Grand potential of free fermions on the stacked dice lattice with two types of bond at T = 1/2

The infinite stacked dice lattice has sites A, B and C in each cell (r₁,r₂,r₃). With a bare letter meaning cell 0, the bonds of type 1 are the translates of A–B, A–B(−1,0,0), A–B(0,−1,0), B–B(0,0,1), B–C, B–C(−1,0,0) and B–C(0,−1,0); those of type 2 are the translates of A–A(0,0,1) and C–C(0,0,1). Spinless fermions hop with the one-particle matrix h, whose elements are −1 on type 1 and −2 on type 2, at zero chemical potential. With Boltzmann's constant 1, bound W = −T ln 2 − Ω, where Ω is the grand potential per site.

Bounds are rounded outwards (lower ones down, upper ones up), and the gaps between them come from the printed numbers.

Over h's eigenvalues ε, Ω = ⟨ε⟩/2 − T⟨ln 2cosh(ε/2T)⟩. So W is the mean of g(x) = (1/2) ln cosh(√x) over the spectrum of x = h². As a sum of T ln(1 + x/ν²) over Matsubara frequencies ν, g has derivatives of alternating sign. The absolute entries of h map the site weights (6, 7, 6) to (45, 50, 45), at most 15/2 times as much, so x ≤ 225/4.

Summing the squares in a row of hᵏ gives the diagonal of h²ᵏ.
At A and C, h²: 2×2² + 3×1² = 11; h⁴: 11² + 2×4² + 6×3² + 3×2² + 9×1² = 228; h⁶: 2×39² + 3×24² + 6×10² + 2×8² + 6×7² + 18×5² + 3×4² + 6×2² = 6314; h⁸: 228² + 2×115² + 6×105² + 3×92² + 6×50² + 3×48² + 6×34² + 6×24² + 18×17² + 2×16² + 6×15² + 12×12² + 6×6² + 6×4² + 12×2² = 211432.
At B, h²: 8×1² = 8; h⁴: 8² + 12×3² + 6×2² + 2×1² = 198; h⁶: 2×27² + 6×24² + 12×8² + 12×7² + 6×4² + 12×2² + 2×1² = 6416; h⁸: 198² + 12×105² + 6×76² + 2×70² + 12×24² + 12×22² + 12×15² + 24×12² + 6×8² + 6×4² + 2×1² = 235318.

For k = 0, 1, …, the moments mₖ = ⟨xᵏ⟩ begin 1, 10, 218, 6348, 219394, 8433100, 346806404, 14920087864. The means of (225/4 − x)xᵏ begin 185/4, 689/2, 11829/2, 137681, 7815625/2, 127555471.

A Gauss, Radau or Lobatto rule replaces the spectrum by a few weighted nodes with the same moments up to order K, fixing none, one or both ends of x's range as nodes. The others are the roots of a polynomial that is orthogonal under the weight which vanishes at those ends. The rule integrates a Hermite interpolant of g, whose remainder has one sign, so rules with a node at 0 give lower bounds and the others upper bounds.
K = 1: Lobatto gives (37/45) g(0) + (8/45) g(225/4), so W ≥ 0.605.
   Gauss gives g(10), so W ≤ 1.236.
K = 2: Radau gives (59/109) g(0) + (50/109) g(109/5), so W ≥ 0.911.
   Radau gives 0.9477 g(1378/185) + 0.05228 g(225/4) ≈ 0.967 + 0.178, so W ≤ 1.145.
K = 3: Lobatto gives 0.4655 g(0) + 0.5134 g(17.17) + 0.02107 g(225/4) ≈ 0 + 0.8858 + 0.0717, so W ≥ 0.957.
   Gauss, from the roots of 59x² − 2084x + 7978, gives 0.7882 g(4.368) + 0.21183 g(30.954) ≈ 0.5565 + 0.5159, so W ≤ 1.073.
K = 4: Radau, from the roots of 3989x² − 202519x + 1882697, gives 0.3862 g(0) + 0.5194 g(12.25) + 0.09438 g(38.52) ≈ 0 + 0.729 + 0.260, so W ≥ 0.989.
   Radau, from the roots of 1238923x² − 34641608x + 99598354, gives 0.7021 g(3.254) + 0.2867 g(24.71) + 0.01123 g(225/4) ≈ 0.3993 + 0.6132 + 0.0382, so W ≤ 1.051.
K = 5: Lobatto, from the roots of x² − 42.726x + 333.88, gives 0.3534 g(0) + 0.50206 g(10.295) + 0.13848 g(32.431) + 0.006051 g(225/4) ≈ 0 + 0.6319 + 0.3463 + 0.0206, so W ≥ 0.998.
   Gauss, from the roots of 727109x³ − 45490074x² + 646069117x − 1159542970, gives 0.5866 g(2.093) + 0.3578 g(17.90) + 0.05561 g(42.57) ≈ 0.237 + 0.633 + 0.162, so W ≤ 1.032.

Gaps are relative to the last row's midpoint, W ≈ 1.02, and some odd K are skipped.
K | W ≥ | W ≤ | gap/W
6 | 1.007 | 1.027 | 2.0%
7 | 1.010 | 1.022 | 1.2%
8 | 1.0135 | 1.0200 | 0.64%
10 | 1.0155 | 1.0179 | 0.24%
12 | 1.01625 | 1.01710 | 0.083%
14 | 1.01652 | 1.01684 | 0.031%
These rules and 14 exact moments took 0.3 s. The high-temperature series begins 5/2 − 109/12 + 1058/15 − 266407/360 ≈ −676.1, with growing terms. Over a range of T, K = 8 gives:
T | W ≥ | W ≤
2 | 0.525955 | 0.525957
1 | 0.79678 | 0.79703
1/2 | 1.0135 | 1.0200
1/4 | 1.140 | 1.169
1/8 | 1.205 | 1.254

The derivatives of ½√x tanh(√x/2T) and of √x alternate too. At K = 14, the first gives the energy −1.2740 ≤ ⟨H − μN⟩ ≤ −1.2718 per site, hence for the entropy s = (⟨H − μN⟩ − Ω)/T, 0.1781 ≤ s ≤ 0.1833. The second gives −1.327 ≤ Ω ≤ −1.298 at T = 0.